Barta's bound for the XXZ model on a triangulated polyhedron with 14 vertices

For 14 spins 1/2, H = Σ (−SᵢˣSⱼˣ − SᵢʸSⱼʸ + 0.5 SᵢᶻSⱼᶻ) over 36 bonds: the path 1–2–…–14, 1–3, 1–4, 1–5, 2–5, 2–6, 3–6, 3–9, 4–7, 4–9, 4–10, 5–7, 6–8, 6–9, 7–10, 7–11, 8–11, 8–13, 8–14, 9–13, 10–12, 10–13, 11–14, 12–14. Bound the lowest energy E with total Sᶻ = 0, and the step from E to the lowest energy with Sᶻ = 1.

Bounds are rounded outwards (lower ones down, upper ones up) unless marked “about”, and the stars' minima are rounded down. Errors and the step's range come from the printed bounds.

Every exchange element is −1/2, though the graph has odd loops, so E ≥ min Hψ/ψ for any ψ > 0 on the 3432 configurations with 7 spins down. If a counts antiparallel bonds, ψ = 1 has Hψ/ψ = 4.5 − 0.75a. As a is at most 24 and averages 36×2×7×7/(14×13) = 252/13, −13.5 ≤ E ≤ −10.038.

Take ψ = tᵃ with t = 1.13. Exchanging an antiparallel bond's spins adds −½t^(the change in a) to the diagonal energy. The worst configuration at each a:
a | configurations | down spins of the worst | Hψ/ψ
24 | 96 | {2,4,5,8,9,11,12} | −1.5 − ½(12t⁻¹ + 12t⁻²) ≥ −11.509
23 | 256 | {1,3,6,7,8,10,12} | −1.25 − ½(2t + 5 + 8t⁻¹ + 5t⁻² + 3t⁻³) ≥ −11.418
22 | 368 | {1,5,6,8,9,11,12} | −1 − ½(4t + 8 + 8t⁻¹ + 2t⁻²) ≥ −11.583
21 | 480 | {1,2,7…11} | −0.75 − ½(2t³ + 2t² + 3t + 4 + 6t⁻¹ + 4t⁻²) ≥ −11.386
20 | 508 | {1,3,6,7,8,11,12} | −0.5 − ½(2t³ + 4t² + 6t + 4 + 2t⁻¹ + 2t⁻²) ≥ −11.555
19 | 552 | {1,2,6,7,8,11,12} | −0.25 − ½(3t⁴ + 2t³ + 2t² + 4t + 2 + 4t⁻¹ + t⁻² + t⁻³) ≥ −11.184
18 | 472 | {2,3,6,7,10,11,12} | −½(4t³ + 8t² + 6t) ≥ −11.384
17 | 264 | {1,2,4,7,10,11,12} | 0.25 − ½(t⁶ + 2t⁵ + 3t⁴ + 2t³ + 2t² + 2t + 4t⁻¹ + t⁻³) ≥ −11.046
16 | 208 | {2,5,6,7,8,11,12} | 0.5 − ½(2t⁶ + 2t⁵ + 2t⁴ + 4t³ + t² + 2t + 2 + t⁻²) ≥ −11.101
15 | 104 | {3,4,6…10} | 0.75 − ½(t⁵ + 4t⁴ + 6t³ + 4t) ≥ −10.021
14 | 72 | {1,4,5,7,10,11,12} | 1 − ½(4t⁶ + 4t⁵ + 4t³ + 2t²) ≥ −11.012
13 | 24 | {1,2,4…8} | 1.25 − ½(t⁶ + t⁵ + 2t⁴ + t³ + 2t² + 4t + 1 + t⁻¹) ≥ −7.544
12 | 24 | {1,3…7,9} | 1.5 − ½(t⁶ + 2t⁵ + t⁴ + 4t² + 2t + 2) ≥ −6.883
8 | 4 | {1…7} | 2.5 − ½(2t⁶ + 2t⁵ + 4t⁴) ≥ −4.686
So E ≥ −11.583. Raising t worsens the row a = 20, and lowering it a = 22. Numerically, those values of a hold 14% and 20% of the true state's weight.

For comparison, a star of d bonds with Sᶻ = m has its lowest level at −Δ/4 − ½√((d+1)²/4 + (Δ² − 1)m²) if |m| ≤ (d − 1)/2, where Δ = 0.5 is the zz coupling. Its polarized states, at Δd/4, lie higher. H is half the sum of the stars of 4, 5 and 6 bonds around every site, with the minima −0.125 − ½√(2.5² − 0.75×0.5²), −0.125 − 6/4 and −0.125 − ½√(3.5² − 0.75×0.5²), so E ≥ ½(−4×1.357 − 4×1.625 − 6×1.862) = −11.55.

The eigenvector certifies −10.80437 ≤ E ≤ −10.80436. Barta's and Rayleigh's bounds, each optimized, with parameters counted after symmetry and errors relative to that upper end:
  tᵃ (1 parameter): −11.577 (7.2%) and −10.714 (0.84%)
  a factor per bond (7 parameters): −11.332 (4.9%) and −10.748 (0.52%)
  + pairs at distance 2 (16 parameters, 0.2 s): −10.983 (1.7%) and −10.8033 (0.0098%)
  + all pairs (18 parameters): −10.979 (1.6%) and −10.8033 (0.0098%)
Rayleigh's best t is about 1.170, and at its unrounded value Barta's bound is about −13.1.

With 6 spins down, such functions give [−10.7, −10.494]. So by them alone the step lies between −10.7 + 10.8033 = 0.1033 and −10.494 + 10.979 = 0.485. That sector's eigenvector certifies [−10.49592, −10.49591], and the two eigenvectors narrow the difference to [0.30844, 0.30846].